Free energy of the four-state Potts antiferromagnet on the dual bow-tie lattice

The infinite dual bow-tie lattice has sites A, B and C in each cell (x,y). The bonds are A–B, A–B(1,0), A–C(0,−1), B–C, B–C(−1,0) and their translates, where a bare letter means cell 0. Each site has one of the colours a, b, c, d, and δᵢⱼ is 1 for equal colours and 0 otherwise. The Boltzmann weight has a factor (1/8)^δᵢⱼ for each bond. Z sums these weights on a box of N sites with free boundaries. Bound p = lim (ln Z)/N, which is −βf per site.

Bounds are rounded outwards (lower ones down, upper ones up). Gaps and percentages come from the printed numbers.

Label sublattices by y mod 2, and give the states a, b, c, d independent probabilities (9/19, 1/38, 9/19, 1/38) on A₀ and C₀; (1/38, 9/19, 1/38, 9/19) on A₁ and C₁; (1/76, 37/76, 1/76, 37/76) on B₀; (37/76, 1/76, 37/76, 1/76) on B₁. By Gibbs–Bogoliubov, p is at least any state's entropy plus its mean log weight, here 0.8712 + 0.0674 ln(1/8), so p ≥ 0.7310.

Order the sites by y, then x, then letter, and write the weight as a product of one factor W per site, which depends on that site and on a few earlier ones, its shield. Summing over the last site turns its W into a number R(shield), and so on backwards, so each site multiplies Z by between min R and max R. Moving a positive factor from some sites in one W to their translates in another leaves p unchanged, and can make R more even. Each site is numbered 0, and its shield 1, 2, … is the first k of its list, but always includes those before the semicolon, with which it interacts.
A: C(0,−1); C(−1,0), A(−1,0), C(1,−1), C(2,−1), C(3,−1), C(−2,0)
B: A, C(−1,0), A(−1,0); C(1,−1), C(2,−1), C(−2,0), C(3,−1)
C: B; A, C(1,−1), C(−1,0), C(2,−1), C(−2,0), C(3,−1)
Shield states are listed up to permuting the colours.

With nothing moved, only the sites that interact with site 0 matter.
A: W = (1/8)^δ₀₁, and R = 1/8 + 3 = 25/8 always.
B: W = (1/8)^(δ₀₁ + δ₀₂ + δ₀₃), so R(aaa) = 1/512 + 3 = 1537/512, R(aab) = R(aba) = R(abb) = 1/64 + 1/8 + 2 = 137/64, R(abc) = 3×1/8 + 1 = 11/8.
C: W = (1/8)^δ₀₁, and R = 1/8 + 3 = 25/8 always.
Hence 25/8 × 11/8 × 25/8 ≤ e^(3p) ≤ 25/8 × 1537/512 × 25/8, and 0.865 ≤ p ≤ 1.127.

At k = 2, move factors from 2,3 of B to 0,2 of C and 1,2 of C to 0,1 of B.
A: W = (1/8)^δ₀₁, and R = 1/8 + 3 = 25/8 always.
B: W = (1/8)^(δ₀₁ + δ₀₂ + δ₀₃) · (2/3)^δ₂₃ · (6/7)^δ₀₁, so R(aaa) = 1/896 + 3×2/3 = 1793/896, R(aab) = R(aba) = 3/224 + 1/8 + 2 = 479/224, R(abb) = 1/14 + 1/96 + 2×2/3 = 317/224, R(abc) = 3/28 + 2×1/8 + 1 = 19/14.
C: W = (1/8)^δ₀₁ · (3/2)^δ₀₂ · (7/6)^δ₁₂, so R(aa) = 7/32 + 3×7/6 = 119/32, R(ab) = 1/8 + 3/2 + 2 = 29/8.
Hence 25/8 × 19/14 × 29/8 ≤ e^(3p) ≤ 25/8 × 479/224 × 119/32, and 0.910 ≤ p ≤ 1.071.

At k = 3, move factors from 1,2 of A to 3,0 of C; 1,2 of B to 0,2 of A; 1,3 of B to 0,3 of A; 2,3 of B to 0,2 of C and 1,2 of C to 0,1 of B.
A: W = (1/8)^δ₀₁ · (12/11)^δ₁₂ · (9/7)^(δ₀₂ + δ₀₃), so R(aaa) = 0.225 + 3×1.091 = 3.498, R(aab) = 0.175 + 1.403 + 2×1.091 = 3.760, R(aba) = 0.1607 + 1.2857 + 2 ≈ 3.446, R(abb) = 0.125 + 1.653 + 2 = 3.778, R(abc) = 0.1250 + 2×1.2857 + 1 ≈ 3.696.
B: W = (1/8)^(δ₀₁ + δ₀₂ + δ₀₃) · (7/9)^(δ₁₂ + δ₁₃ + δ₂₃) · (11/12)^δ₀₁, so R(aaa) = 0.0008 + 3×0.4705 ≈ 1.412, R(aab) = R(aba) = 0.011 + 0.097 + 2×0.778 = 1.664, R(abb) = 0.089 + 0.012 + 2×0.778 = 1.657, R(abc) = 0.115 + 2×0.125 + 1 = 1.365.
C: W = (1/8)^δ₀₁ · (11/12)^(δ₀₃ − δ₁₂) · (9/7)^δ₀₂, so R(aaa) = 9/56 + 3×12/11 = 2115/616, R(aab) = 27/154 + 1 + 2×12/11 = 47/14, R(aba) = 11/96 + 9/7 + 2 = 2285/672, R(abb) = 1/8 + 33/28 + 2 = 185/56, R(abc) = 1/8 + 9/7 + 11/12 + 1 = 559/168.
Hence, rounding outwards, 3.446 × 1.364 × 185/56 ≤ e^(3p) ≤ 3.779 × 1.664 × 2115/616, and 0.914 ≤ p ≤ 1.025.

Next, arbitrary moved factors are optimized for each side separately, the lower one by a local search. The upper bound is then the Markov entropy decomposition, which replaces the entropy per site by that of a site given its shield. Gaps are relative to Δ = p − 0.5199, the gain over uniformly random states, which is 0.462 at the midpoint of the best bounds.
k | shield states | p ≥ | p ≤ | gap/Δ | time
1 | 7 | 0.865 | 1.127 | 57% | 0.08 s
2 | 9 | 0.922 | 1.052 | 28% | 0.09 s
3 | 15 | 0.957 | 0.995 | 8.2% | 0.1 s
4 | 45 | 0.9776 | 0.9843 | 1.5% | 0.1 s
5 | 153 | 0.9805 | 0.9825 | 0.43% | 0.1 s
6 | 561 | 0.9808 | 0.9820 | 0.26% | 0.7 s
7 | 2,145 | 0.98132 | 0.98165 | 0.071% | 9 s

Adding C(1,−1) for A, C(1,−1) for B and C(−1,0) for C at k = 4 divides the gap by 5.7, while adding C(3,−1) for A, C(−2,0) for B and C(−2,0) for C at k = 6 removes 40% of it. The Bethe approximation, 0.9749, lies 1.4% of Δ below the best lower bound. At k = 6, the upper bound is 1.127 with nothing moved, no better with one-site factors, 1.0069 with pairs, 0.9828 with triples, 0.9821 with four-site factors and 0.9820 with all.

The local distribution that attains the k = 7 upper bound has, uncertified, ⟨δᵢⱼ⟩ = 0.037, against 0.040 in the product state. With the weight (1/8)^(δᵢⱼ) changed to w^(δᵢⱼ), the bounds on p are these.
w | product state ≥ | k = 6 ≥ | k = 6 ≤
1/15 | 0.706 | 0.9516 | 0.9538
1/10 | 0.719 | 0.9683 | 0.9699
1/8 | 0.731 | 0.9808 | 0.9820
1/6 | 0.755 | 1.00165 | 1.00239
1/5 | 0.779 | 1.01825 | 1.01876
1/3 | 0.928 | 1.084033 | 1.084130